Free energy of the Ising ferromagnet on a two-dimensional net with coordination 3 and 5

The infinite net has sites A and B in each cell (x,y). The bonds are A–A(0,1), A–B, B–B(1,0), B–B(0,1) and their translates, where a bare letter means cell 0. Each site has a spin + or −, and δᵢⱼ is 1 for equal spins and 0 otherwise. The Boltzmann weight has a factor 2^δᵢⱼ for each bond. Up to a shift of the energy's zero, that is H = −ΣJσᵢσⱼ with βJ = 0.347. Z sums these weights on a box of N sites with free boundaries. Bound p = lim (ln Z)/N, which is −βf per site.

Bounds are rounded outwards (lower ones down, upper ones up). Gaps and percentages come from the printed numbers.

Give the states +, − independent probabilities (2/11, 9/11) on A; (1/18, 17/18) on B. By Gibbs–Bogoliubov, p is at least any state's entropy plus its mean log weight, here 0.34435 + 1.63772 ln 2, so p ≥ 1.4795.

Order the sites by y, then x, then letter, and write the weight as a product of one factor W per site, which depends on that site and on a few earlier ones, its shield. Summing over the last site turns its W into a number R(shield), and so on backwards, so each site multiplies Z by between min R and max R. Moving a positive factor from some sites in one W to their translates in another leaves p unchanged, and can make R more even. Each site is numbered 0, and its shield 1, 2, … is the first k of its list, but always includes those before the semicolon, with which it interacts.
A: A(0,−1); B(−1,0), B(0,−1), B(1,−1), B(2,−1), A(1,−1), B(−2,0), A(−1,0), B(3,−1), A(2,−1), B(−3,0), A(−2,0)
B: A, B(−1,0), B(0,−1); B(1,−1), B(2,−1), A(1,−1), B(3,−1), B(−2,0), A(2,−1), A(−1,0), B(4,−1), B(−3,0)
Shield states are listed up to reversing all spins.

With nothing moved, only the sites that interact with site 0 matter.
A: W = 2^δ₀₁, and R = 2 + 1 = 3 always.
B: W = 2^(δ₀₁ + δ₀₂ + δ₀₃), so R(+++) = 8 + 1 = 9, R(++−) = R(+−+) = R(+−−) = 4 + 2 = 6.
Hence 3 × 6 ≤ e^(2p) ≤ 3 × 9, and 1.445 ≤ p ≤ 1.648.

At k = 3, move factors from 1,2 of B to 0,2 of A; 1,3 of B to 0,3 of A and 2,3 of B to 2,3 of A.
A: W = 2^δ₀₁ · (11/9)^(δ₀₂ + δ₀₃) · (11/10)^δ₂₃, so R(+++) = 1331/405 + 11/10 = 3553/810, R(++−) = R(+−+) = 22/9 + 11/9 = 11/3, R(+−−) = 11/5 + 1331/810 = 3113/810.
B: W = 2^(δ₀₁ + δ₀₂ + δ₀₃) · (9/11)^(δ₁₂ + δ₁₃) · (10/11)^δ₂₃, so R(+++) = 4.8685 + 0.6086 ≈ 5.477, R(++−) = R(+−+) = 3.273 + 1.636 = 4.909, R(+−−) = 1.8182 + 3.6364 ≈ 5.455.
Hence, rounding outwards, 11/3 × 4.909 ≤ e^(2p) ≤ 3553/810 × 5.478, and 1.445 ≤ p ≤ 1.590.

At k = 4, move factors from 1,3 of A to 1,0 of B; 1,2 of B to 0,2 of A; 1,3 of B to 0,3 of A; 1,4 of B to 0,4 of A and 2,3 of B to 0,4 of B.
A: W = 2^δ₀₁ · (20/21)^δ₁₃ · (16/13)^(δ₀₂ + δ₀₃) · (25/24)^δ₀₄, so R(++++) = 3.006 + 0.952 = 3.958, R(+++−) = 3.877, R(++−+) = 3.795, R(++−−) = 3.744, R(+−++) = 3.614, R(+−+−) = 2.344 + 1.221 = 3.565, R(+−−+) = 3.598, R(+−−−) = 3.578.
B: W = 2^(δ₀₁ + δ₀₂ + δ₀₃) · (21/20)^δ₀₁ · (13/16)^(δ₁₂ + δ₁₃) · (24/25)^δ₁₄ · (13/11)^(δ₀₄ − δ₂₃), so R(++++) = 5.324 + 0.536 = 5.860, R(+++−) = 4.692 + 0.660 = 5.352, R(++−+) = R(+−++) = 3.872 + 1.560 = 5.432, R(++−−) = R(+−+−) = 3.413 + 1.920 = 5.333, R(+−−+) = 2.016 + 3.249 = 5.265, R(+−−−) = 1.777 + 4.000 = 5.777.
Hence, rounding outwards, 3.565 × 5.265 ≤ e^(2p) ≤ 3.958 × 5.860, and 1.466 ≤ p ≤ 1.572.

Next, arbitrary moved factors are optimized for each side separately, the lower one by a local search. The upper bound is then the Markov entropy decomposition, which replaces the entropy per site by that of a site given its shield. Gaps are relative to Δ = p − 1.3863, the gain over uniformly random states, which is 0.136 at the midpoint of the best bounds.
k | shield states | p ≥ | p ≤ | gap/Δ | time
1 | 5 | 1.501 | 1.648 | 108% | 0.1 s
2 | 6 | 1.503 | 1.590 | 64% | 0.1 s
3 | 8 | 1.507 | 1.571 | 47% | 0.1 s
4 | 16 | 1.509 | 1.556 | 35% | 0.1 s
6 | 64 | 1.513 | 1.540 | 20% | 0.2 s
8 | 256 | 1.514 | 1.534 | 15% | 0.5 s
10 | 1,024 | 1.516 | 1.529 | 9.6% | 5 s
12 | 4,096 | 1.516 | 1.528 | 8.8% | 14 s

The Bethe approximation, 1.5109, lies 3.8% of Δ below the best lower bound. At k = 8, the upper bound is 1.648 with nothing moved, no better with one-site factors, 1.537 with pairs, no better with triples and 1.534 with four-site factors, as with all factors.

The local distribution that attains the k = 12 upper bound has, uncertified, ⟨δᵢⱼ⟩ = 0.745, against 0.819 in the product state. With the weight 2^(δᵢⱼ) changed to w^(δᵢⱼ), w = 5/3 gives p ≤ 1.275 and w = 12/5 gives p ≤ 1.821. As p is convex in ln w, with slope 2⟨δᵢⱼ⟩, chords to p ≥ 1.516 prove 0.66 ≤ ⟨δᵢⱼ⟩ ≤ 0.84, averaged over bonds. For the entropy s = p − 2⟨δᵢⱼ⟩ ln(2) that means 0.35 ≤ s ≤ 0.62, out of ln 2 = 0.693.